Replacing the long-range repulsion in an 11-dot piece of the triangular lattice by a short-range lower bound

The dots, with one orbital each, lie on a triangular grid:

 1   2       3   4
   5   6       7   8
         9  10  11

The 16 nearest-neighbour bonds are 1–2, 3–4, 5–6, 7–8, 9–10–11, 1–5, 2–5, 2–6, 3–7, 4–7, 4–8, 6–9, 7–10, 7–11 and 8–11. The Hamiltonian is H = −t Σ hᵢⱼ + U Σ nᵢ↑nᵢ↓ + Σ Vᵢⱼnᵢnⱼ, where hᵢⱼ = Σσ (c†ᵢσ cⱼσ + h.c.) hops along a bond. Here t = 1 and U = 20, so energies are in units of t. The last sum has each pair of dots once. At r spacings apart, Vᵢⱼ is 4/r rounded to 0.01.

E₀ is the lowest energy of this finite extended Hubbard model with four electrons. How much of the repulsion can a short-range model keep, while staying below it as an operator?

Bounds are rounded outwards (lower ones down, upper ones up), and the uniform repulsion W is rounded down. Errors come from the printed numbers.

Up to one-body terms the repulsion is ½Σᵢⱼ Vᵢⱼnᵢnⱼ, with Vᵢᵢ = U. Some of its rows are:
dot 1: 20.00, 4.00, 1.33, 1.00, 4.00, 2.31, 1.11, 0.87, 1.51, 1.15, 0.92
dot 2: 4.00, 20.00, 2.00, 1.33, 4.00, 4.00, 1.51, 1.11, 2.00, 1.51, 1.15
dot 3: 1.33, 2.00, 20.00, 4.00, 1.51, 2.31, 4.00, 2.31, 2.00, 2.31, 2.00
dot 4: 1.00, 1.33, 4.00, 20.00, 1.11, 1.51, 4.00, 4.00, 1.51, 2.00, 2.31
dot 5: 4.00, 4.00, 1.51, 1.11, 20.00, 4.00, 1.33, 1.00, 2.31, 1.51, 1.11
dot 6: 2.31, 4.00, 2.31, 1.51, 4.00, 20.00, 2.00, 1.33, 4.00, 2.31, 1.51

Put xᵢ = nᵢ − ρᵢ, with ρ = (0.59, 0.34, 0.22, 0.44, 0.37, 0.4, 0.32, 0.38, 0.28, 0.23, 0.43) rounded from the density of H's numerical ground state and adjusted so that Σxᵢ = 0; all eigenvalues below are on such neutral vectors. If V − W is positive semidefinite on them, dropping ½x·(V − W)x can only lower the energy. This is Onsager's argument, and it leaves the repulsion W and a one-body potential. The simpler model's ground state, tried in the full H, also gives an upper bound. A uniform on-site W can be as large as V's least eigenvalue, 14.565, whose charge pattern is (0.17, −0.24, 0.13, −0.08, −0.14, 0.41, −0.33, 0.29, −0.44, 0.50, −0.26). With W = 14.56, the dropped term's mean in H's numerical ground state is spread over V's eigenvectors as follows.

eigenvalue v | ⟨x²⟩ along it | ½(v − 14.56)⟨x²⟩
14.565 | 0.3281 | 0.001
14.873 | 0.3735 | 0.058
15.183 | 0.3412 | 0.106
15.446 | 0.3003 | 0.133
15.925 | 0.2702 | 0.184
16.512 | 0.2878 | 0.281
17.277 | 0.2231 | 0.303
19.067 | 0.1815 | 0.409
20.812 | 0.1425 | 0.445
27.025 | 0.0317 | 0.198

A small semidefinite program then chooses, for each of three ranges, a W that is positive semidefinite on neutral vectors and makes that mean nearly least, and V − W ⪰ 0 is checked exactly after rounding. The longest-ranged W is not shown. The table has each entry where some W isn't 0.

dot or pair | V | W on-site | W up to one bond
1 | 20.00 | 14.88 | 18.77
2 | 20.00 | 15.46 | 17.88
3 | 20.00 | 15.01 | 17.03
4 | 20.00 | 15.32 | 17.85
5 | 20.00 | 15.91 | 17.60
6 | 20.00 | 13.42 | 15.79
7 | 20.00 | 15.03 | 17.06
8 | 20.00 | 13.96 | 17.15
9 | 20.00 | 15.37 | 16.75
10 | 20.00 | 13.49 | 17.37
11 | 20.00 | 15.59 | 17.07
1–2 | 4.00 | 0 | 2.45
1–5 | 4.00 | 0 | 2.38
2–5 | 4.00 | 0 | 2.04
2–6 | 4.00 | 0 | 1.21
3–4 | 4.00 | 0 | 1.85
3–7 | 4.00 | 0 | 1.50
4–7 | 4.00 | 0 | 1.68
4–8 | 4.00 | 0 | 1.64
5–6 | 4.00 | 0 | 0.88
6–9 | 4.00 | 0 | 0.69
7–8 | 4.00 | 0 | 1.37
7–10 | 4.00 | 0 | 1.31
7–11 | 4.00 | 0 | 1.23
8–11 | 4.00 | 0 | 1.39
9–10 | 4.00 | 0 | 1.57
10–11 | 4.00 | 0 | 1.58

Each interacting model's energy is certified by Cholesky factorization in every spin sector, in about 0.9 s. The best determinant found, with Sᶻ = 1, gives 3.692, which is 1.176 above the last row's upper bound. Errors are measured from that bound, as shares of this correlation energy.

W | largest eigenvalue of V − W | dropped term's mean in H's state | Σ⟨nᵢ↑nᵢ↓⟩ in the simpler model | E₀ ≥ | E₀ ≤ | lower bound's error
none (Hartree) | 27.03 | 20.173 | 0.84 | −22.907 | 22.555 | 2162%
uniform on-site | 12.47 | 2.118 | 0.03 | 0.186 | 2.783 | 198%
on-site | 12.08 | 1.723 | 0.03 | 0.587 | 2.800 | 164%
up to one bond | 5.35 | 0.394 | 0.03 | 2.100 | 2.540 | 35%
up to two bonds | 0.85 | 0.198 | 0.03 | 2.314 | 2.520 | 17%
all of V | 0.00 | 0.000 | 0.03 | 2.515 | 2.516 | –

Cutting V off in the fluctuations x, while keeping the one-body potential, isn't safe. Taking U alone or U and the bonds' Vᵢⱼ as W leaves least eigenvalues of −5.44 and −5.29 in V − W, and gives energies of about 6.904 and 2.649, both above E₀.